A rational local energy for a cosine potential between two walls

(a) A particle on 0 < θ < π, with ψ = 0 at both ends, has H = −d²/dθ² + V with V = −2 cos 2θ + 2 cos 4θ (ħ²/2m = 1). E₀ is its lowest energy. Bound E₀ by Barta's inequality, with a polynomial factor in the positive function, and by a trial state.
(b) As in (a), with V = −10 cos 2θ + 2 cos 4θ.
(c) As in (a), with V = −16 cos 2θ + 2 cos 4θ.

Bounds are rounded outwards (lower ones down, upper ones up). Gaps and percentages come from the rounded numbers as printed.

(a) Writing ψ = f(θ) sin θ turns H into −∇² + V on f, where ∇²f = f″ + 2f′ cot θ, with weight sin²θ, and V gains the constant 1. With c = cos θ ∈ [−1, 1] and the constant 1 included, V = 16c⁴ − 20c² + 5.

If f > 0 and U = Hf/f, the energy of any gf is ∫f²(g′² + Ug²) with the same weight, so E₀ ≥ inf U.

Take f = 1 + 2c². Then
  f′ = −4c sin θ
  ∇²f = 4 − 16c²
  U = (32c⁶ − 24c⁴ + 6c² + 1)/(1 + 2c²)
  (2c² + 1)(U − 5/6) = 32c⁶ − 24c⁴ + 13c²/3 + 1/6 = 32c²(c² − 3/8)² + (1/6)(1 − c²) ≥ 0
so E₀ ≥ 5/6 > 0.83.

Take f = 1 + 15c²/8 − c⁴/2. Then
  f′ = (2c³ − 15c/4) sin θ
  ∇²f = 12c⁴ − 21c² + 15/4
  U = (−8c⁸ + 40c⁶ − 36c⁴ + 83c²/8 + 5/4)/(1 + 15c²/8 − c⁴/2)
  (−4c⁴ + 15c² + 8)(U − 26/25) = −64c⁸ + 320c⁶ − 7096c⁴/25 + 337c²/5 + 42/25 = c²(c² − 11/20)²(1248/5 − 64c²) + (252/25)(c² − 2/5)² + (42/625 − c²/25) ≥ 0
so E₀ ≥ 26/25 = 1.04.

Upper bound, from the last function. Averaging over the normalized measure, ⟨cⁿ⁺²⟩/⟨cⁿ⟩ = (n + 1)/(n + 4) and odd moments vanish, so ⟨c²⟩ = 1/4, ⟨c⁴⟩ = 1/8, ⟨c⁶⟩ = 5/64, ⟨c⁸⟩ = 7/128, ⟨c¹⁰⟩ = 21/512 and ⟨c¹²⟩ = 33/1024. Then
  norm = ⟨c⁸/4 − 15c⁶/8 + 161c⁴/64 + 15c²/4 + 1⟩ = 7/512 − 75/512 + 161/512 + 15/16 + 1 = 1085/512
  kinetic = ⟨−4c⁸ + 19c⁶ − 465c⁴/16 + 225c²/16⟩ = −7/32 + 95/64 − 465/128 + 225/64 = 147/128
  potential = ⟨4c¹² − 35c¹⁰ + 79c⁸ + 5c⁶/16 − 2971c⁴/64 − 5c²/4 + 5⟩ = 33/256 − 735/512 + 553/128 + 25/1024 − 2971/512 − 5/16 + 5 = 1969/1024
and E₀ ≤ (147/128 + 1969/1024)/(1085/512) = 629/434 < 1.45.

So 1.04 ≤ E₀ ≤ 1.45, a gap of 11% of the zero-point energy (3.70). Numerically (uncertified) E₀ ≈ 1.446. On the same scale the lower bounds 0.83 and 1.04 miss it by 17% and 11%, and the upper by 0.11%.

(b) With c = cos θ ∈ [−1, 1] and the constant 1 included, V = 16c⁴ − 36c² + 13.

Take f = 1 + 7c². Then
  f′ = −14c sin θ
  ∇²f = 14 − 56c²
  U = (112c⁶ − 236c⁴ + 111c² − 1)/(1 + 7c²)
  (7c² + 1)(U + 7/4) = 112c⁶ − 236c⁴ + 493c²/4 + 3/4 = (1 − c²)[c²(124 − 112c²) + 3/4] ≥ 0
so E₀ ≥ −7/4 = −1.75.

Take f = 1 + 11c²/2 + 15c⁴/2. Then
  f′ = (−30c³ − 11c) sin θ
  ∇²f = −180c⁴ + 46c² + 11
  U = (120c⁸ − 182c⁶ + 191c⁴/2 − 21c²/2 + 2)/(1 + 11c²/2 + 15c⁴/2)
  (3c² + 1)(5c² + 2)(U − 7/8) = 240c⁸ − 364c⁶ + 1423c⁴/8 − 245c²/8 + 9/4 = 240(c⁴ − 91c²/120 + 1/12)² + (1 − c²)(17c²/120 + 13/30) + 3/20 ≥ 0
so E₀ ≥ 7/8 = 0.875.

Upper bound, from the last function. Averaging over the normalized measure, ⟨cⁿ⁺²⟩/⟨cⁿ⟩ = (n + 1)/(n + 4) and odd moments vanish, so ⟨c²⟩ = 1/4, ⟨c⁴⟩ = 1/8, ⟨c⁶⟩ = 5/64, ⟨c⁸⟩ = 7/128, ⟨c¹⁰⟩ = 21/512 and ⟨c¹²⟩ = 33/1024. Then
  norm = ⟨225c⁸/4 + 165c⁶/2 + 181c⁴/4 + 11c² + 1⟩ = 1575/512 + 825/128 + 181/32 + 11/4 + 1 = 9691/512
  kinetic = ⟨−900c⁸ + 240c⁶ + 539c⁴ + 121c²⟩ = −1575/32 + 75/4 + 539/8 + 121/4 = 2149/32
  potential = ⟨900c¹² − 705c¹⁰ − 6059c⁸/4 − 761c⁶/2 + 833c⁴/4 + 107c² + 13⟩ = 7425/256 − 14805/512 − 42413/512 − 3805/128 + 833/32 + 107/4 + 13 = −5977/128
and E₀ ≤ (2149/32 − 5977/128)/(9691/512) = 10476/9691 < 1.0811.

So 0.8750 ≤ E₀ ≤ 1.0811, a gap of 2.3% of the zero-point energy (9.08). Numerically (uncertified) E₀ ≈ 1.07960. On the same scale the lower bounds −1.7500 and 0.8750 miss it by 31% and 2.3%, and the upper by 0.017%.

(c) With c = cos θ ∈ [−1, 1] and the constant 1 included, V = 16c⁴ − 48c² + 19.

Take f = 1 + 13c². Then
  f′ = −26c sin θ
  ∇²f = 26 − 104c²
  U = (208c⁶ − 608c⁴ + 303c² − 7)/(1 + 13c²)
  (13c² + 1)(U + 52/7) = 208c⁶ − 608c⁴ + 2797c²/7 + 3/7 = (1 − c²)[c²(400 − 208c²) + 3/7] ≥ 0
so E₀ ≥ −52/7 > −7.43.

Take f = 1 − c²/2 + 17c⁴/2. Then
  f′ = (c − 34c³) sin θ
  ∇²f = −204c⁴ + 106c² − 1
  U = (136c⁸ − 416c⁶ + 811c⁴/2 − 327c²/2 + 20)/(1 − c²/2 + 17c⁴/2)
  (17c⁴ − c² + 2)(U + 2) = 272c⁸ − 832c⁶ + 845c⁴ − 329c² + 44 = (1 − c²)[(c² − 1/3)²(1130/3 − 272c²) + 2(c² − 11/12)² + 101/216] ≥ 0
so E₀ ≥ −2.

Upper bound, from the last function. Averaging over the normalized measure, ⟨cⁿ⁺²⟩/⟨cⁿ⟩ = (n + 1)/(n + 4) and odd moments vanish, so ⟨c²⟩ = 1/4, ⟨c⁴⟩ = 1/8, ⟨c⁶⟩ = 5/64, ⟨c⁸⟩ = 7/128, ⟨c¹⁰⟩ = 21/512 and ⟨c¹²⟩ = 33/1024. Then
  norm = ⟨289c⁸/4 − 17c⁶/2 + 69c⁴/4 − c² + 1⟩ = 2023/512 − 85/128 + 69/32 − 1/4 + 1 = 3171/512
  kinetic = ⟨−1156c⁸ + 1224c⁶ − 69c⁴ + c²⟩ = −2023/32 + 765/8 − 69/8 + 1/4 = 769/32
  potential = ⟨1156c¹² − 3604c¹⁰ + 8227c⁸/4 − 2011c⁶/2 + 1567c⁴/4 − 67c² + 19⟩ = 9537/256 − 18921/128 + 57589/512 − 10055/128 + 1567/32 − 67/4 + 19 = −13017/512
and E₀ ≤ (769/32 − 13017/512)/(3171/512) = −713/3171 < −0.22.

So −2.00 ≤ E₀ ≤ −0.22, a gap of 14% of the zero-point energy (13.0). Numerically (uncertified) E₀ ≈ −1.042. On the same scale the lower bounds −7.43 and −2.00 miss it by 49% and 7.4%, and the upper by 6.3%.